Certified correlations of a spin-½ Heisenberg strip with four sites, one triangle, one square and one pendant spin per cell

Each cell n ∈ ℤ has spins aₙ, bₙ, cₙ and dₙ of length ½ (ħ = 1), and

H = Σₙ [aₙ·bₙ + aₙ·dₙ + aₙ·aₙ₊₁ + bₙ·cₙ + bₙ·aₙ₊₁ + dₙ·bₙ₊₁].

Bound the mean of O = bₙ·cₙ, averaged over n, in every ground state, and then other correlations.

Bounds, including those on probabilities, are rounded outwards (lower ones down, upper ones up). Widths and probabilities come from the printed bounds.

The spectrum of O runs from −0.75 to 0.25. A matrix-product state of bond dimension χ = 48 has energy at most U = −1.8925 per cell. A ground state of H is a trial state for H + tΣₙO, so if that operator's energy is at least L(t), then t⟨O⟩ ≥ L(t) − U.

For t = −1, that operator is the sum of the translates of

K = 1.1 a₂·b₂ − 0.1 a₃·b₃ + a₂·d₂ + a₂·a₃ + b₂·a₃ + 0.4 d₁·b₂ + 0.6 d₂·b₃.

The cluster also holds c₂, which this operator leaves free but the sectors count. The sectors of K begin at −1.680 for total spin ½, −1.660 for 3/2, −0.882 for 5/2 and 1.25 for 7/2. So ⟨O⟩ ≤ (−1.680 + 1.8925)/(−1) ≤ −0.212.

Averaged over translations, any state's density matrix on the consecutive sites a₁, b₁, c₁, d₁, a₂, b₂, c₂, d₂, a₃, b₃, c₃ (written a₁…c₃) has equal marginals on its first and last seven spins. Minimizing the energy over all such matrices, at round values of t picked with hindsight from the optimization below, gives:

t | L(t) | ⟨O⟩
−1 | −1.540 | ≤ −0.352
−0.5 | −1.650 | ≤ −0.485
−0.2 | −1.8029 | ≤ −0.448
0.5 | −2.227 | ≥ −0.669
1 | −2.556 | ≥ −0.664
2 | −3.251 | ≥ −0.680

With t optimized for each side, and shown rounded, the interval closes as follows. Each row rests on separate certificates, which are not printed. Widths are fractions of the operator's spectral range.

best cluster tried of each length, by L(0) | L(0) | best t (lower, upper) | ⟨O⟩ | width | time
d₁…a₃ | −2.099 | 1.5, −1.0 | −0.706 to −0.043 | 66% | 0.05 s
d₁…b₃ | −2.017 | 1.45, −0.74 | −0.704 to −0.251 | 45% | 0.05 s
d₁…c₃ | −1.990 | 1.32, −0.624 | −0.703 to −0.279 | 42% | 0.09 s
a₁…a₃ | −1.960 | 1.55, −0.649 | −0.686 to −0.394 | 29% | 0.2 s
a₁…b₃ | −1.927 | 0.86, −0.449 | −0.668 to −0.441 | 23% | 0.4 s
a₁…c₃ | −1.917 | 0.78, −0.42 | −0.663 to −0.487 | 18% | 2 s

Without any U, a₁…c₃ allows −0.75 to 0.25; with U = −1.12499 (χ = 1), −0.75 to 0.25; with U = −1.523 (χ = 2), −0.75 to 0.017; with U = −1.796 (χ = 4), −0.726 to −0.315; with U = −1.878 (χ = 8), −0.678 to −0.456.

The same method bounds other means. The last two columns, from the density matrix that gives L(0) and from the trial state, are uncertified.

operator | spectral range | proved on a₁…c₃ | width | at L(0) | trial state
aₙ·bₙ | 1 | −0.260 to −0.053 | 21% | −0.153 | −0.172
aₙ·dₙ | 1 | −0.630 to −0.454 | 18% | −0.552 | −0.548
aₙ·aₙ₊₁ | 1 | −0.267 to −0.081 | 19% | −0.158 | −0.181
bₙ·cₙ | 1 | −0.663 to −0.487 | 18% | −0.588 | −0.602
bₙ·aₙ₊₁ | 1 | −0.264 to −0.023 | 24% | −0.153 | −0.096
dₙ·bₙ₊₁ | 1 | −0.423 to −0.199 | 22% | −0.313 | −0.294
cₙ·dₙ | 1 | −0.262 to −0.028 | 23% | −0.143 | −0.167
dₙ·aₙ₊₁ | 1 | 0.051 to 0.176 | 13% | 0.116 | 0.133
aₙ·cₙ | 1 | 0.024 to 0.194 | 17% | 0.122 | 0.142

These averages over n have consequences. The spins aₙ and dₙ are entangled for at least some n, as −0.454 < −0.25, the limit for separable states, and form a singlet with mean probability 70.4 to 88.0%. The spins bₙ and cₙ are entangled for at least some n, as −0.487 < −0.25, and form a singlet with mean probability 73.7 to 91.3%.